Four particles on a line with contact forces, of masses 3, 1, 1 and ∞

In the 1D continuum (ħ = 1), four particles with masses 3, 1, 1 and ∞ have
H = p₁²/6 + p₂²/2 + p₃²/2 − 4δ(x₁₂) − δ(x₁₃) − 6δ(x₁₄) − 2δ(x₂₃) − 2δ(x₂₄) + δ(x₃₄).
E is the bottom of the spectrum, with particle 4 fixed, with no exchange symmetry imposed. Here xᵢⱼ = xᵢ − xⱼ.

Final and intermediate bounds are rounded outwards (lower ones down, upper ones up). Percentage gaps come from the printed bounds.

1. Pairs. If the momentum k is conjugate to a separation x, the lowest level of ak² − gδ(x) is −g²/(4a). A sum of such terms is at least the sum of their minima, and repulsions can be dropped. If each particle splits its kinetic energy equally among its attractive pairs, they get a = 2/9, 11/36, 1/18, 5/12, 1/6, and E ≥ −(16/(2/9) + 1/(11/36) + 36/(1/18) + 4/(5/12) + 4/(1/6))/4 = −10407/55 ≥ −189.22.

2. Local energy. The kinks of ψ = exp(−(1/4)(12|x₁₂| + 3|x₁₃| + 72|x₁₄| + 4|x₂₃| + 8|x₂₄| − 4|x₃₄|)) cancel every δ. With the particles in a given order, ψ decays along each gap at a rate that sums the coefficients across it. Let Q = Σ (change of rate at a particle)²/(its mass). With rates in units of 1/4, Hψ/ψ = −(1/32)Q. Up to symmetry the orders are
1234: rates 87, 87, 76; Q = 87²/3 + 11² = 2644
1243: rates 87, 87, 3; Q = 87²/3 + 3² = 2532
1324: rates 87, 84, 76; Q = 87²/3 + 3² + 8² = 2596
1342: rates 87, 84, 24; Q = 87²/3 + 3² + 24² = 3108
1423: rates 87, 19, 3; Q = 87²/3 + 16² + 3² = 2788
1432: rates 87, 19, 24; Q = 87²/3 + 5² + 24² = 3124
2134: rates 24, 87, 76; Q = 24² + 63²/3 + 11² = 2020
2143: rates 24, 87, 3; Q = 24² + 63²/3 + 3² = 1908
2314: rates 24, 19, 76; Q = 24² + 5² + 57²/3 = 1684
2413: rates 24, 84, 3; Q = 24² + 81²/3 + 3² = 2772
3124: rates 3, 84, 76; Q = 3² + 81²/3 + 8² = 2260
3214: rates 3, 19, 76; Q = 3² + 16² + 57²/3 = 1348
By Barta's inequality the worst order, 1432, gives E ≥ −(1/32)·3124 = −781/8 ≥ −97.63.

3. The same ψ as a trial state. An order's weight is its relative multiplicity (1 unless marked) over the product of its rates:
Σ weights = 1/575244 + 1/22707 + 1/555408 + 1/175392 + 1/4959 + 1/39672 + 1/158688 + 1/6264 + 1/34656 + 1/6048 + 1/19152 + 1/4332 ≤ 0.00092334,
Σ weights·Q = 2644/575244 + 2532/22707 + 2596/555408 + 3108/175392 + 2788/4959 + 3124/39672 + 2020/158688 + 1908/6264 + 1684/34656 + 2772/6048 + 2260/19152 + 1348/4332 ≥ 2.0328,
so E ≤ −(1/32)·2.0328/0.00092334 ≤ −68.79.

Result: −97.63 ≤ E ≤ −68.79. Relative to the trial state's total binding, 68.79, the gaps are 175% (equal shares) and 41.9% (local energy). Orders equivalent to 1432 hold 2.7% of ψ², and those equivalent to 3214, with the largest weight, hold 25.0%.

The same argument bounds each pair of fragments. Their largest Q (0 for one without attraction) add up to one of these values, each shown for one split:
234 and 1: 12² + 8² = 208
134 and 2: 75²/3 + 7² = 1924
124 and 3: 84²/3 + 20² = 2752
123 and 4: 15²/3 + 1² + 16² = 332
34 and 12: 12²/3 + 12² = 192
24 and 13: 8² + 3²/3 + 3² = 76
23 and 14: 4² + 4² + 72²/3 = 1760
So the break-up threshold is at least −(1/32)·2752 = −86, which is too low for −68.79 to prove binding.

Second case. Four particles with masses 1, 1, 3 and ∞ have
H = p₁²/2 + p₂²/2 + p₃²/6 − δ(x₁₂) − 6δ(x₁₃) − 3δ(x₁₄) − 2δ(x₂₃) − 2δ(x₂₄) + δ(x₃₄).

1. Pairs. If each particle splits its kinetic energy equally among its attractive pairs, they get a = 1/3, 1/4, 1/6, 1/4, 1/6, and E ≥ −(1/(1/3) + 36/(1/4) + 9/(1/6) + 4/(1/4) + 4/(1/6))/4 = −60.25.

2. Local energy. The kinks of ψ = exp(−(1/2)(|x₁₂| + 9|x₁₃| + 6|x₁₄| + 3|x₂₃| + 4|x₂₄| − 6|x₃₄|)) cancel every δ. With rates in units of 1/2, Hψ/ψ = −(1/8)Q. Up to symmetry the orders are
1234: rates 16, 22, 4; Q = 16² + 6² + 18²/3 = 400
1243: rates 16, 22, 6; Q = 16² + 6² + 6²/3 = 304
1324: rates 16, 4, 4; Q = 16² + 12²/3 = 304
1342: rates 16, 4, 8; Q = 16² + 12²/3 + 8² = 368
1423: rates 16, 8, 6; Q = 16² + 2² + 6²/3 = 272
1432: rates 16, 8, 8; Q = 16² + 8² = 320
2134: rates 8, 22, 4; Q = 8² + 14² + 18²/3 = 368
2143: rates 8, 22, 6; Q = 8² + 14² + 6²/3 = 272
2314: rates 8, 8, 4; Q = 8² + 4² = 80
2413: rates 8, 4, 6; Q = 8² + 2² + 6²/3 = 80
3124: rates 6, 4, 4; Q = 6²/3 + 2² = 16
3214: rates 6, 8, 4; Q = 6²/3 + 2² + 4² = 32
By Barta's inequality the worst order, 1234, gives E ≥ −(1/8)·400 = −50.

3. The same ψ as a trial state.
Σ weights = 1/1408 + 1/2112 + 1/256 + 1/512 + 1/768 + 1/1024 + 1/704 + 1/1056 + 1/256 + 1/192 + 1/96 + 1/192 ≤ 0.036429,
Σ weights·Q = 400/1408 + 304/2112 + 304/256 + 368/512 + 272/768 + 320/1024 + 368/704 + 272/1056 + 80/256 + 80/192 + 16/96 + 32/192 = 155/32 ≥ 4.8437,
so E ≤ −(1/8)·4.8437/0.036429 ≤ −16.62.

Result: −50 ≤ E ≤ −16.62. Relative to the trial state's total binding, 16.62, the gaps are 263% (equal shares) and 201% (local energy). Orders equivalent to 1234 hold 1.9% of ψ², and those equivalent to 3124, with the largest weight, hold 28.6%.

The same argument bounds each pair of fragments. Their largest Q (0 for one without attraction) add up to one of these values, each shown for one split:
234 and 1: 7² + 9²/3 = 76
134 and 2: 15² + 15²/3 = 300
124 and 3: 7² + 5² = 74
123 and 4: 10² + 2² + 12²/3 = 152
34 and 12: 1² + 1² = 2
24 and 13: 4² + 9² + 9²/3 = 124
23 and 14: 3² + 3²/3 + 6² = 48
So the break-up threshold is at least −(1/8)·300 = −37.5, which is too low for −16.62 to prove binding.

Third case. Four particles with masses 3, 1, 1 and ∞ have
H = p₁²/6 + p₂²/2 + p₃²/2 + δ(x₁₂) − 6δ(x₁₃) − 6δ(x₁₄) − 4δ(x₂₃) − 4δ(x₂₄) − 3δ(x₃₄).

1. Pairs. If each particle splits its kinetic energy equally among its attractive pairs, they get a = 1/4, 1/12, 5/12, 1/4, 1/6, and E ≥ −(36/(1/4) + 36/(1/12) + 16/(5/12) + 16/(1/4) + 9/(1/6))/4 = −183.1.

2. Local energy. The kinks of ψ = exp(−(1/4)(−3|x₁₂| + 18|x₁₃| + 72|x₁₄| + 8|x₂₃| + 16|x₂₄| + 12|x₃₄|)) cancel every δ. With rates in units of 1/4, Hψ/ψ = −(1/32)Q. Up to symmetry the orders are
1234: rates 87, 114, 100; Q = 87²/3 + 27² + 14² = 3448
1243: rates 87, 114, 38; Q = 87²/3 + 27² + 38² = 4696
1324: rates 87, 89, 100; Q = 87²/3 + 2² + 11² = 2648
1342: rates 87, 89, 21; Q = 87²/3 + 2² + 21² = 2968
1423: rates 87, 43, 38; Q = 87²/3 + 5² + 38² = 3992
1432: rates 87, 43, 21; Q = 87²/3 + 22² + 21² = 3448
2134: rates 21, 114, 100; Q = 21² + 93²/3 + 14² = 3520
2143: rates 21, 114, 38; Q = 21² + 93²/3 + 38² = 4768
2314: rates 21, 43, 100; Q = 21² + 22² + 57²/3 = 2008
2413: rates 21, 89, 38; Q = 21² + 51²/3 + 38² = 2752
3124: rates 38, 89, 100; Q = 38² + 51²/3 + 11² = 2432
3214: rates 38, 43, 100; Q = 38² + 5² + 57²/3 = 2552
By Barta's inequality the worst order, 2143, gives E ≥ −(1/32)·4768 = −149.

3. The same ψ as a trial state.
Σ weights = 1/991800 + 1/376884 + 1/774300 + 1/162603 + 1/142158 + 1/78561 + 1/239400 + 1/90972 + 1/90300 + 1/71022 + 1/338200 + 1/163400 ≤ 0.000080268,
Σ weights·Q = 3448/991800 + 4696/376884 + 2648/774300 + 2968/162603 + 3992/142158 + 3448/78561 + 3520/239400 + 4768/90972 + 2008/90300 + 2752/71022 + 2432/338200 + 2552/163400 ≥ 0.26049,
so E ≤ −(1/32)·0.26049/0.000080268 ≤ −101.4.

Result: −149 ≤ E ≤ −101.4. Relative to the trial state's total binding, 101.4, the gaps are 80.6% (equal shares) and 46.9% (local energy). Orders equivalent to 2143 hold 13.7% of ψ², and those equivalent to 2413, with the largest weight, hold 17.5%.

The same argument bounds each pair of fragments. Their largest Q (0 for one without attraction) add up to one of these values, each shown for one split:
234 and 1: 24² + 20² = 976
134 and 2: 90²/3 + 30² = 3600
124 and 3: 13² + 75²/3 = 2044
123 and 4: 15²/3 + 11² + 26² = 872
34 and 12: 12² = 144
24 and 13: 16² + 18²/3 + 18² = 688
23 and 14: 8² + 8² + 72²/3 = 1856
So the break-up threshold is at least −(1/32)·3600 = −112.5, which is too low for −101.4 to prove binding.